Ground-state bootstrap of three coupled Kerr oscillators with three-photon driving

Bosonic modes a, b and c have, with no cut-off on the number of quanta,
  H = a†²a² + a†a − 0.5(a†³ + a³) + b†²b² + b†b − 0.5(b†³ + b³) + c†²c² + c†c − 0.5(c†³ + c³) − 0.5(a†b + b†a) − 0.5(b†c + c†b) − 0.5(a†c + c†a).
Bound its lowest eigenvalue E₀ on both sides.

Bounds, including derived ones, are rounded outwards (lower ones down, upper ones up). Widths and growth factors come from the printed numbers.

H conserves a†a + b†b + c†c modulo 3. Means are taken in a ground state, averaged over all phase rotations that fix H, (b, c) → (c, b), (a, b) → (b, a) and complex conjugation, so they are real. The equations of motion are
  [a, H] = 2a†a² − 1.5a†² + a − 0.5b − 0.5c
  [b, H] = 2b†b² − 1.5b†² − 0.5a + b − 0.5c
  [c, H] = 2c†c² − 1.5c†² − 0.5a − 0.5b + c
Stationarity, ⟨[O, H]⟩ = 0, gives
  O = a³: 6⟨a†a⁴⟩ − 4.5⟨a†²a²⟩ + 9⟨a³⟩ − 1.5⟨a²b⟩ − 1.5⟨a²c⟩ − 9⟨a†a⟩ − 3 = 0
  O = b³: 6⟨b†b⁴⟩ − 4.5⟨b†²b²⟩ − 1.5⟨ab²⟩ + 9⟨b³⟩ − 1.5⟨b²c⟩ − 9⟨b†b⟩ − 3 = 0
  O = c³: 6⟨c†c⁴⟩ − 4.5⟨c†²c²⟩ − 1.5⟨ac²⟩ − 1.5⟨bc²⟩ + 9⟨c³⟩ − 9⟨c†c⟩ − 3 = 0
No operator lowers the ground energy, so ⟨O†[H, O]⟩ ≥ 0:
  O = a: −2⟨a†²a²⟩ + 1.5⟨a³⟩ − ⟨a†a⟩ + 0.5⟨b†a⟩ + 0.5⟨c†a⟩ ≥ 0
  O = a†: 2⟨a†²a²⟩ − 1.5⟨a³⟩ + 5⟨a†a⟩ − 0.5⟨b†a⟩ − 0.5⟨c†a⟩ + 1 ≥ 0
  O = a†a: 4.5⟨a³⟩ + 0.5⟨b†a⟩ + 0.5⟨c†a⟩ ≥ 0
  O = a†b: 2⟨a†²b†a²b⟩ − 2⟨a†b†²ab²⟩ − 1.5⟨b†a³b⟩ + 1.5⟨a†ab³⟩ + 0.5⟨a†b†a²⟩ + 4⟨a†b†ab⟩ + 0.5⟨a†c†ab⟩ − 0.5⟨b†²ab⟩ − 0.5⟨b†c†ab⟩ − 2⟨b†²b²⟩ + 1.5⟨b³⟩ + 0.5⟨b†a⟩ + 0.5⟨c†b⟩ ≥ 0

For a short certificate, H equals −2.2 + Σ v†Gv, where the positive pivots of G's Gaussian elimination show that it is a sum of squares:
  v = (c†c, a†a, 1), G = [0.215, 0, −0.355; 0, 0.215, −0.355; −0.355, −0.355, 1.295], pivots ≈ 0.22, 0.22, 0.12
    v†Gv = 0.215a†²a² + 0.215c†²c² − 0.495a†a − 0.495c†c + 1.295
  v = (c², b², a², c†, b†, a†), G = [0.785, 0, 0, −0.5, 0, 0; 0, 1, 0, 0, −0.5, 0; 0, 0, 0.785, 0, 0, −0.5; −0.5, 0, 0, 0.325, −0.003, −0.002; 0, −0.5, 0, −0.003, 0.255, −0.003; 0, 0, −0.5, −0.002, −0.003, 0.325], pivots ≈ 0.79, 1.0, 0.79, 0.0065, 0.0036, 0.0017
    v†Gv = 0.785a†²a² + b†²b² + 0.785c†²c² − 0.5(a†³ + a³) − 0.5(b†³ + b³) − 0.5(c†³ + c³) + 0.325a†a − 0.003(a†b + b†a) − 0.002(a†c + c†a) + 0.255b†b − 0.003(b†c + c†b) + 0.325c†c + 0.905
  v = (c, b, a), G = [1.17, −0.497, −0.498; −0.497, 0.745, −0.497; −0.498, −0.497, 1.17], pivots ≈ 1.2, 0.53, 0.018
    v†Gv = 1.17a†a − 0.497(a†b + b†a) − 0.498(a†c + c†a) + 0.745b†b − 0.497(b†c + c†b) + 1.17c†c
So E₀ ≥ −2.2.

By themselves, squares O†O with O above degree 2 add nothing, since their leading terms can't cancel. They count in the rows that impose both ⟨O†O⟩ ≥ 0 and ⟨O†[H, O]⟩ ≥ 0. The table has the least and greatest ⟨H⟩ that the constraints allow, for all O up to a degree, from exactly checked semidefinite duals. The width between them is relative to 0.605, the best upper bound's gain over the best coherent state, whose energy is about −0.316.

constraints | free moments | lower | upper | width | seconds
squares only | 11 | −1.311 | none | — | 0.07
both, degree 2 | 20 | −1.311 | −0.298 | 1.7 | 0.2
both, degree 3 | 69 | −0.967 | −0.416 | 0.91 | 1
both, degree 4 | 169 | −0.92216 | −0.741 | 0.30 | 29

A trial state with 18 oscillator states a mode gives E₀ ≤ −0.92119. With constraints left out at degree 3, each bound's distance from the opposite end of the best interval, [−0.92216, −0.92119], grows by the factor in brackets:

restriction | lower | upper
O above degree 2 only annihilates | −1.142 (×4.8) | −0.361 (×1.1)
O above degree 2 has at most one creation operator | −1.110 (×4.1) | −0.382 (×1.1)
no O above degree 2 mixes modes | −1.133 (×4.6) | −0.352 (×1.1)
⟨O†[H, O]⟩ ≥ 0 only to degree 2, stationarity kept | −0.973 (×1.1) | −0.383 (×1.1)
⟨O†O⟩ only to degree 2 | −1.311 (×8.5) | −0.315 (×1.2)

With ⟨H⟩ at most the trial state's energy, the constraints bound other means, beside uncertified values.

mean of | certified at degree 3 | an optimum with squares only
a†a | [0.46, 0.70] | 0.99
a†²a² | [0.32, 0.49] | 0.65
a†b + b†a | [0.84, 1.30] | 1.92
a†b†ab | [0.12, 0.36] | 1.04

The best coherent state, rounded to a = 0.7, b = 0.7 and c = 0.7, gives E₀ ≤ −0.308. The ratio ⟨a†²a²⟩/⟨a†a⟩² is in [0.6, 2.4], which doesn't decide between bunching and antibunching.